Delsarte–Yudin bounds for 61 pure states on ℂP³ with the frame potential (1 − r²)⁵

N = 61 pure states of a system with 4 levels act as classical particles. Unit vectors x and y have the distance r = √(1 − |⟨x,y⟩|²). The energy E sums (1 − r²)⁵ over all 1830 pairs, and E₀ is its minimum.

Bounds are rounded outwards (lower ones down, upper ones up). Gaps come from the printed bounds.

With t = |⟨x,y⟩|², a pair has f(t) = t⁵. The zonal polynomials of ℂP³ are P₁ = (4t − 1)/3, P₂ = (15t² − 10t + 1)/6, P₃ = (56t³ − 63t² + 18t − 1)/10, P₄ = (210t⁴ − 336t³ + 168t² − 28t + 1)/15, … By the addition theorem, each structure factor S_k = 1 + (2/61) Σ_pairs P_k(t) is a sum of squares. For h = Σ c_k P_k,
E = 1860.5 c₀ − 30.5 h(1) + Σ_pairs (f − h) + 30.5 Σ_(k≥1) c_k S_k,
so E₀ ≥ 1860.5 c₀ − 30.5 h(1) if h ≤ f and c₁, c₂, … ≥ 0.

Where should h touch f? The uniform moments are ⟨t^j⟩ = 1/4, 1/10, 1/20, 1/35, … If S₁ to S_m vanished, a particle's 60 partners would have Σ t^j = 61⟨t^j⟩ − 1 = 57/4, 51/10, 41/20, 26/35, … up to j = m. Rule m, the Gauss or Radau quadrature for these sums, puts w partners at each root t of a polynomial. As f's derivatives are nonnegative, its Hermite interpolant there is an h ≤ f. Each has c_k ≥ 0, and proves E₀ ≥ 30.5 Σ w f. The last column is the rule's own 1 + Σ w P_(m+1)(t), which no real configuration can make negative. All entries are calculated from the unrounded t and w.
m | polynomial | t (w) | f(t) | lower bound | S_(m+1)
1 | 80t − 19 | 0.238 (60) | 0.0007556 | 1.38 | −4.3
2 | t(95t − 34) | 0 (20.18), 0.358 (39.82) | 0, 0.005872 | 7.13 | −1.3
3 | 225t² − 110t + 7 | 0.075 (31.23), 0.414 (28.77) | 2.406×10⁻⁶, 0.01212 | 10.633 | 1.4
At m = 4, the rule has a root outside (0, 1). Rule 3 has S₅ = 1.9, S₆ = 0.011, S₇ = 1.3, S₈ = 1.2, S₉ = 0.87, and nothing negative up to k = 16, so by duality those degrees add nothing.

For an explicit h of degree 3, round the nodes to 0.1, 0.1, 0.4, 0.4 (doubled where h is tangent). Calculated unrounded and shown to 6 decimals, f's divided differences are
order 0: 0.00001, 0.00001, 0.01024, 0.01024
order 1: 0.0005, 0.0341, 0.128
order 2: 0.112, 0.313
order 3: 0.67
h = 0.00001 + 0.0005(t − 0.1) + 0.112(t − 0.1)² + 0.67(t − 0.1)²(t − 0.4)
= −0.0016 + 0.0384t − 0.29t² + 0.67t³
= 0.0125 + 0.099157 P₁ + 0.1855 P₂ + 0.119643 P₃.
Here f − h = (t − 0.1)²(t − 0.4)² f⁽⁴⁾(ξ)/24 ≥ 0, h(1) = 0.4168 and E₀ ≥ 10.54.

The best of 1000 numerical descents has, numerically, 61 inequivalent sites, with t from 1×10⁻⁵ to 0.562. Its verified energy gives 10.633 ≤ E₀ ≤ 11.378. Relative to the upper bound, the gap is 88% at degree 1, 37% at 2 and 6.5% at 3.

Of the remaining gap of 0.745, Σ (f − h) supplies 94.8% (all shares are uncertified, and from unrounded values). Here the trial's pairs are assigned to the relaxed optimum's nearest shell in t:
r | partners, relaxed | partners, trial | share of gap
0.766 | 28.8 | 28.56 | 52.1%
0.962 | 31.2 | 31.44 | 42.7%
The S_k supply 5.2%. Forbidding P_k at degree 3 adds the last column to the relative gap. A 0 means zero within the solvers' tolerance.
k | c_k | relaxed S_k | trial S_k | share of gap | loss
1 | 0.100 | 0 | 0.00020 | 0.1% | 93%
2 | 0.189 | 0 | 0.0011 | 0.9% | 81%
3 | 0.117 | 0 | 0.0088 | 4.2% | 31%

No slack term can exceed the gap, so a ground state has S₁ ≤ 0.745/(30.5c₁) ≤ 0.25.